Four-photon Rabi model with a Kerr term: can a converged truncation be trusted?

A doublet (σz = ±1, σ₊ = σ₋† = |↑⟩⟨↓|) couples to an untruncated oscillator a. In units of a's quantum,
H = a†a + σz + 0.01a†²a² + 0.01(a⁴ + a†⁴)(σ₊ + σ₋).
Among the states that H connects to |2,↓⟩ (two quanta), the lowest level seems to settle when a few are kept. Is that plateau the sector's ground energy?

Bounds are rounded outwards (lower ones down, upper ones up).

a⁴σ₊ annihilates |2,↓⟩, and a†⁴σ₊ and a†⁴σ₋ alternately generate |2,↓⟩, |6,↑⟩, |10,↓⟩, |14,↑⟩, |18,↓⟩, …. In this chain d(n) = ⟨n|H|n⟩ and β(n) = ⟨n−1|H|n⟩², counting sites from 0.
|8j+2,↓⟩: d(2j) = (8j+2) − 1 + 0.01(8j+2)(8j+1) = 0.64j² + 8.24j + 1.02, β(2j) = 0.0001(8j+2)(8j+1)(8j)(8j−1).
|8j+6,↑⟩: d(2j+1) = (8j+6) + 1 + 0.01(8j+6)(8j+5) = 0.64j² + 8.88j + 7.3, β(2j+1) = 0.0001(8j+6)(8j+5)(8j+4)(8j+3).
Thus d = 1.02, 7.3, 9.9, 16.82, 20.06, 27.62, 31.5, 39.7, … and β = 0, 0.036, 0.504, 2.4024, 7.344, 17.556, 35.88, 65.772, ….

Cut after sites 1, 2, 3, 4, 6 and 8, the chain gives the upper bounds 1.01427274, 1.01422064, 1.01421973, 1.01421970, 1.01421970 and 1.01421970.

Further along, a flat wave of alternating sign has about this energy:
n | (d(n) + d(n+1))/2 | β(n+1) | β(n+2) | mean d minus both √β
2 | 13.36 | 2.4024 | 7.344 | 9.10
4 | 23.84 | 17.556 | 35.88 | 13.7
10 | 62.96 | 391.644 | 552.72 | 19.7
20 | 153.76 | 5096.532 | 6132.456 | 4.06
40 | 431.36 | 73218.948 | 80604.888 | −123
100 | 2032.16 | 2677117.716 | 2784593.064 | −1273
200 | 7260.16 | 41889243.396 | 42728577.624 | −5749

Far out, d grows as 0.64j² and √β as 0.64j². Put the amplitudes 1, −1, … on the 4 sites from n = 2j, which have three links between them. The energy is (Σd − 2Σ√β)/4:
j | Σd | Σ√β ≥ | energy ≤
5 | 283.04 | 70.84 | 35.4
25 | 2555.04 | 1304.44 | −13.4
50 | 8275.04 | 5006.44 | −434.4
100 | 29315.04 | 19610.44 | −2476.4
500 | 658435.04 | 482042.44 | −76412.4
Its leading term is (0.64 − 6·0.64/4)j² ≈ −0.320j², which tends to −∞. So H has no lower bound in this sector, and 1.01421970 is not a ground-state energy.

Longer cuts give 1.01421970 after site 18, −0.51 after site 30 and −251 after site 60.